An electron in an island with two mirror planes and 8 facets

In nm, the crystal is cut out by z ≥ 0, y ≤ 3, z ≤ 2, x + z ≤ 4 and y + 2z ≤ 5, with their images under sign changes of x and y. Bound the lowest eigenvalue λ of the continuum −∇² with hard walls, and the confinement energy 38.1λ/m meV for an effective mass of m = 0.13 electron masses.

Bounds are rounded outwards (lower ones down, upper ones up). Gaps, percentages and energies in meV come from the printed bounds.

facet | copies | corners | area | distance from (0, 0, 1) | copies×area/distance
z = 0 | 1 | (−4, −3, 0), (4, −3, 0), (4, 3, 0), (−4, 3, 0) | 48 | 1 | 48
y = 3 | 2 | (−4, 3, 0), (−3, 3, 1), (3, 3, 1), (4, 3, 0) | 7 | 3 | 14/3
z = 2 | 1 | (−2, −1, 2), (2, −1, 2), (2, 1, 2), (−2, 1, 2) | 8 | 1 | 8
x + z = 4 | 2 | (4, −3, 0), (4, 3, 0), (3, 3, 1), (2, 1, 2), (2, −1, 2), (3, −3, 1) | 10√2 | 3√2/2 | 40/3
y + 2z = 5 | 2 | (−2, 1, 2), (2, 1, 2), (3, 3, 1), (−3, 3, 1) | 5√5 | 3√5/5 | 50/3

The volume is 16 + 14 + 8/3 + 20 + 10 = 188/3, and a ball of that volume has a lower level (Faber–Krahn), so λ ≥ 1.625. A trial state that is constant on scaled copies of the surface gives λ ≤ π²Σ(area/distance)/(3×volume) ≈ π²×90.667/(3×62.667), at most 4.760.

The section at height z has the area S = 48 − 12z for 0 ≤ z ≤ 1 and 80 − 52z + 8z² for 1 ≤ z ≤ 2. By Faber–Krahn in the plane it costs at least V = (2.4048255…)²π/S, so the lowest level of −f″ + Vf is a lower bound. With each slab's least V, integrate −f″ + Vf = 3.03f downwards from f(2) = 0:

down to z | largest S | V ≥ | −f′/f
1.9 | 10.08 | 1.80 | 9.96
1.8 | 12.32 | 1.47 | 4.90
1.7 | 14.72 | 1.23 | 3.16
1.6 | 17.28 | 1.05 | 2.25
1.5 | 20.00 | 0.908 | 1.66
1.4 | 22.88 | 0.794 | 1.23
1.3 | 25.92 | 0.700 | 0.883
1.2 | 29.12 | 0.623 | 0.588
1.1 | 32.48 | 0.559 | 0.320
1 | 36.00 | 0.504 | 0.063
0.9 | 37.20 | 0.488 | −0.192
0.8 | 38.40 | 0.473 | −0.459
0.7 | 39.60 | 0.458 | −0.753
0.6 | 40.80 | 0.445 | −1.10
0.5 | 42.00 | 0.432 | −1.53
0.4 | 43.20 | 0.420 | −2.12
0.3 | 44.40 | 0.409 | −3.03
0.2 | 45.60 | 0.398 | −4.75
0.1 | 46.80 | 0.388 | −9.62
0 | 48.00 | 0.378 | −334

With no node, λ ≥ 3.03. Among states even under x → −x and y → −y, Liu's Crouzeix–Raviart bound (10589 faces) puts the first two levels above 2.91 and 4.62. Given the second, Lehmann–Goerisch turns each Ritz upper bound into a lower one, here with polynomials on 67 tetrahedra:

degree | functions | lower | upper | gap/upper | time
2 | 78 | 3.16 | 3.46 | 8.7% | 10 ms
3 | 274 | 3.359 | 3.374 | 0.44% | 30 ms
4 | 664 | 3.3675 | 3.3704 | 0.086% | 70 ms
6 | 2294 | 3.36932 | 3.36981 | 0.015% | 0.4 s

With 3.36932 ≤ λ ≤ 3.36981, the energy is 987.46 to 987.62 meV, of which Faber–Krahn proves 48% and the slices 90%. The lowest level that is odd under x → −x lies in [4.3355, 4.3412], by the same method, so it is 283.0 to 284.9 meV higher. The lowest level that is odd under y → −y lies in [4.824, 4.835], by the same method, so it is 426.1 to 429.6 meV higher.